Bazley's projection for a perturbed oscillator in three dimensions

(a) A particle in three dimensions has H = −∇² + V with V = V₀ + P, V₀ = r² and P = 4/r⁴ (ħ²/2m = 1). E₀ is its lowest energy. Bound E₀ from below using only matrix elements of 1/P.
(b) E₀ is its lowest energy with angular momentum ℓ = 2. The rest is as in (a).
(c) E₀ is its lowest energy with angular momentum ℓ = 3. The rest is as in (a).

Bounds are rounded outwards (lower ones down, upper ones up). Gaps and percentages come from the rounded numbers as printed.

(a) The ground state has no node, so work among radial states. Here ∇²ψ = ψ″ + 2ψ′/r, with weight r².

With V₀ alone the levels are eₙ = 4n + 3, so E₀ ≥ 3. As P > 0, Cauchy–Schwarz gives P ≥ Σ|φᵢ⟩(M⁻¹)ᵢⱼ⟨φⱼ| over the first few eigenfunctions, with Mᵢⱼ = (φᵢ, φⱼ/P). This leaves all other levels unmoved. Here 1/P = r⁴/4. In units of ‖φ₀‖², integrals are averages over e^(−r²), with ⟨rⁿ⁺²⟩/⟨rⁿ⟩ = (n + 3)/2.

Start with φ₀ = e^(−r²/2):
  M₀₀ = ⟨r⁴/4⟩ = 15/16
The lowest level moves to 3 + 16/15 = 61/15, which is under e₁ = 7 and so bounds E₀.

Add φ₁ = (1 − 2r²/3)e^(−r²/2), of energy 7 and squared norm 2/3:
  M₀₁ = ⟨r⁴/4 − r⁶/6⟩ = 15/16 − 35/16 = −5/4
  M₁₁ = ⟨r⁴/4 − r⁶/3 + r⁸/9⟩ = 15/16 − 35/8 + 105/16 = 25/8
On this span the operator is diag(e) + M⁻¹diag(‖φ‖²) = [[37/7, 64/105], [32/35, 261/35]]. Its characteristic equation 525E² − 6690E + 20401 = 0 has no root below 5.05, which is under e₂ = 11 and so bounds E₀.

Upper bound. Take ψ = r²φ with φ = e^(−r²/2). Averaging over the normalized φ², ⟨rⁿ⁺²⟩/⟨rⁿ⟩ = (n + 3)/2, so ⟨r²⟩ = 3/2, ⟨r⁴⟩ = 15/4 and ⟨r⁶⟩ = 105/8. Then
  norm = ⟨r⁴⟩ = 15/4
  kinetic = ⟨r⁶ − 4r⁴ + 4r²⟩ = 105/8 − 15 + 6 = 33/8
  potential = ⟨r⁶ + 4⟩ = 105/8 + 4 = 137/8
and E₀ ≤ (33/8 + 137/8)/(15/4) = 17/3 < 5.67.

So 5.05 ≤ E₀ ≤ 5.67, a gap of 24% of the shift that P causes (2.56). Numerically (uncertified) E₀ ≈ 5.559. On the same scale the lower bounds 3.00, 4.06 and 5.05 miss it by 100%, 59% and 20%, and the upper by 4.3%.

(b) Writing ψ = r²Yf(r), with Y a spherical harmonic, makes f a radial function in 7 dimensions, with ∇²f = f″ + 6f′/r and weight r⁶.

With V₀ alone the levels are eₙ = 4n + 7, so E₀ ≥ 7. Here 1/P = r⁴/4. In units of ‖φ₀‖², integrals are averages over e^(−r²), with ⟨rⁿ⁺²⟩/⟨rⁿ⟩ = (n + 7)/2.

Start with φ₀ = e^(−r²/2):
  M₀₀ = ⟨r⁴/4⟩ = 63/16
The lowest level moves to 7 + 16/63 = 457/63, which is under e₁ = 11 and so bounds E₀.

Add φ₁ = (1 − 2r²/7)e^(−r²/2), of energy 11 and squared norm 2/7:
  M₀₁ = ⟨r⁴/4 − r⁶/14⟩ = 63/16 − 99/16 = −9/4
  M₁₁ = ⟨r⁴/4 − r⁶/7 + r⁸/49⟩ = 63/16 − 99/8 + 1287/112 = 171/56
On this span the operator is diag(e) + M⁻¹diag(‖φ‖²) = [[5155/693, 64/693], [32/99, 1105/99]]. Its characteristic equation 6237E² − 116010E + 517657 = 0 has no root below 7.43, which is under e₂ = 15 and so bounds E₀.

Upper bound. Take f = r²φ with φ = e^(−2r²/3). Averaging over the normalized φ², ⟨rⁿ⁺²⟩/⟨rⁿ⟩ = 3(n + 7)/8, so ⟨r²⟩ = 21/8, ⟨r⁴⟩ = 567/64 and ⟨r⁶⟩ = 18711/512. Then
  norm = ⟨r⁴⟩ = 567/64
  kinetic = ⟨16r⁶/9 − 16r⁴/3 + 4r²⟩ = 2079/32 − 189/4 + 21/2 = 903/32
  potential = ⟨r⁶ + 4⟩ = 18711/512 + 4 = 20759/512
and E₀ ≤ (903/32 + 20759/512)/(567/64) = 35207/4536 < 7.762.

So 7.430 ≤ E₀ ≤ 7.762, a gap of 47% of the shift that P causes (0.700). Numerically (uncertified) E₀ ≈ 7.7002. On the same scale the lower bounds 7.000, 7.253 and 7.430 miss it by 100%, 64% and 39%, and the upper by 8.8%.

(c) Writing ψ = r³Yf(r), with Y a spherical harmonic, makes f a radial function in 9 dimensions, with ∇²f = f″ + 8f′/r and weight r⁸.

With V₀ alone the levels are eₙ = 4n + 9, so E₀ ≥ 9. Here 1/P = r⁴/4. In units of ‖φ₀‖², integrals are averages over e^(−r²), with ⟨rⁿ⁺²⟩/⟨rⁿ⟩ = (n + 9)/2.

Start with φ₀ = e^(−r²/2):
  M₀₀ = ⟨r⁴/4⟩ = 99/16
The lowest level moves to 9 + 16/99 = 907/99, which is under e₁ = 13 and so bounds E₀.

Add φ₁ = (1 − 2r²/9)e^(−r²/2), of energy 13 and squared norm 2/9:
  M₀₁ = ⟨r⁴/4 − r⁶/18⟩ = 99/16 − 143/16 = −11/4
  M₁₁ = ⟨r⁴/4 − r⁶/9 + r⁸/81⟩ = 99/16 − 143/8 + 715/48 = 77/24
On this span the operator is diag(e) + M⁻¹diag(‖φ‖²) = [[3973/429, 64/1287], [32/143, 1875/143]]. Its characteristic equation 14157E² − 316734E + 1718929 = 0 has no root below 9.25, which is under e₂ = 17 and so bounds E₀.

Upper bound. Take f = r²φ with φ = e^(−2r²/3). Averaging over the normalized φ², ⟨rⁿ⁺²⟩/⟨rⁿ⟩ = 3(n + 9)/8, so ⟨r²⟩ = 27/8, ⟨r⁴⟩ = 891/64 and ⟨r⁶⟩ = 34749/512. Then
  norm = ⟨r⁴⟩ = 891/64
  kinetic = ⟨16r⁶/9 − 16r⁴/3 + 4r²⟩ = 3861/32 − 297/4 + 27/2 = 1917/32
  potential = ⟨r⁶ + 4⟩ = 34749/512 + 4 = 36797/512
and E₀ ≤ (1917/32 + 36797/512)/(891/64) = 67469/7128 < 9.466.

So 9.250 ≤ E₀ ≤ 9.466, a gap of 56% of the shift that P causes (0.389). Numerically (uncertified) E₀ ≈ 9.3892. On the same scale the lower bounds 9.000, 9.161 and 9.250 miss it by 100%, 59% and 36%, and the upper by 20%.